O(8) quantum rotors on the chain

Each site of the infinite chain has a unit vector n with 8 components, whose squared angular momentum L² has levels l(l + 6). A site has 2 neighbours.
H = ½ Σ L_i² − 10 Σ_⟨ij⟩ n_i·n_j.
Bound the ground-state energy per site, e.

Bounds are rounded outwards (lower ones down, upper ones up). Gaps come from the printed bounds.

Write the coupling as −10n·γn, where the matrix γ has 1/2 on bonds. Then −1 ≤ γ ≤ 1, and dropping L² gives e ≥ −10. Next give each bond the share |γ_ij| of its ends' kinetic energy. Its ground state is rotation invariant, and there it is |γ_ij| times the pendulum L² − 20 cos θ, with cos θ = n_i·n_j, which is tridiagonal on the zonal harmonics C_l, since cos θ C_l = ((l + 6)C_(l+1) + l C_(l−1))/(2l + 6). Its off-diagonal entries are negative, so putting any positive numbers in place of the C_l bounds it by the least ratio of a row's value to its C_l. Successive ratios C_l/C_(l−1) = 0.281, 0.212, 0.168, 0.183, 1, 1, … give at least −5.622. The shares add up to ½ per site, so e ≥ −2.811.

Completing a square gives L_i² ≥ div F_i − F_i² for any tangent field F_i. For a matrix B = b(γ), let F_i be the part of (Bn)_i tangent to the sphere, and s = n_i·(Bn)_i. Then L_i² ≥ 7(B_ii − s) + s² − (Bn)_i², and s² − 7s ≥ −49/4. What is left of H is a quadratic form in unit vectors, which its extreme eigenvalue bounds, so
e ≥ (7/2) tr b − 49/8 − ½ max(b² + 20γ),
with the trace taken per site and the maximum over −1 ≤ γ ≤ 1. Closed walks give tr γ² = 2/2² = 1/2, tr γ⁴ = 6/2⁴ and tr γ⁶ = 20/2⁶, while tr γ = tr γ³ = tr γ⁵ = 0.
b = 4.56 − 2.19γ has tr b = 4.56 and b² + 20γ = 20.7936 + 0.0272γ + 4.7961γ² ≤ 25.617, so e ≥ −2.974.
b = 4.8 − 2.3γ − 0.57γ² has tr b = 4.515 and b² + 20γ = 23.04 − 2.08γ − 0.182γ² + 2.622γ³ + 0.3249γ⁴ ≤ 23.728, so e ≥ −2.187.
b = 4.8 − 2.08γ − 0.65γ² − 0.33γ³ has tr b = 4.475 and b² + 20γ = 23.04 + 0.032γ − 1.9136γ² − 0.464γ³ + 1.7953γ⁴ + 0.429γ⁵ + 0.1089γ⁶ ≤ 23.041, so e ≥ −1.983.
The spherical model's b = √(22.09 − 20γ) has tr b ≥ 4.3785 by Gauss quadrature, so e ≥ −1.846.

From above, independent rotors with |ψ|² = exp(κ cos θ) have ⟨cos θ⟩ = m(κ) = I₄(κ)/I₃(κ) and energy (7/8)κm − 10m². At κ = 4.1, m = 0.4320 and e ≤ −0.316. Let h = 20γn. The Jastrow state |ψ|² = exp(½β Σ n·h) has, by parts, the energy ((7/8)β − ½)⟨n·h⟩. Take β = 0.26. Its bonds are independent, so ⟨n·h⟩ = 20m(2.6) ≥ 6.017, and e ≤ −1.639. Let |ψ|² be the distribution of the directions of Gaussian vectors, each component with covariance R = (20 + 3.4 − 20γ)^(−1/2). Their correlation ρ ≥ 0.29467 across bonds gives ⟨n_i·n_j⟩ = (1225π/4096)ρ ₂F₁(½, ½; 5; ρ²) ≥ 0.27808. The kinetic energy is ⅛ of the Fisher information under rotations, which forgetting the lengths can't raise. So it is at most 7(R_ii (R⁻¹)_ii − 1) ≤ 1.3024, and e ≤ 1.3024 − 10 × 0.27808 ≤ −1.478.

The table collects the lower bounds, by the degree of b. Gaps to −1.639 are relative to the best trial state's |e|, 1.639.
method | e ≥ | gap | seconds
single bonds | −2.811 | 72% | –
degree 1 | −2.974 | 81% | 0.006
degree 2 | −2.187 | 33% | 0.008
degree 3 | −1.983 | 21% | 0.02
degree 5 | −1.874 | 14% | 0.02
degree 8 | −1.850 | 13% | 0.06
square root | −1.846 | 13% | 0.2
So −1.846 ≤ e ≤ −1.639. Second-order perturbation theory gives −(100)/56 ≈ −1.786, which isn't excluded. Spin waves give −10 + 7/2 × 4.026 ≈ 4.09, above a trial state.

With N components, the coupling scaled as N(N − 1), and the better lower bound's gap relative to the size of the upper bound:
N | factor | e ≥ (bonds) | e ≥ (square root) | e ≤ | state | gap
2 | 1/28 | −0.108 | −0.101 | −0.060 | Jastrow | 68%
3 | 3/28 | −0.314 | −0.246 | −0.178 | Jastrow | 38%
5 | 5/14 | −1.019 | −0.710 | −0.589 | Jastrow | 21%
9 | 9/7 | −3.601 | −2.342 | −2.105 | Jastrow | 11%
16 | 30/7 | −11.88 | −7.47 | −6.97 | Jastrow | 7.2%
32 | 124/7 | −48.64 | −30.00 | −28.73 | Jastrow | 4.4%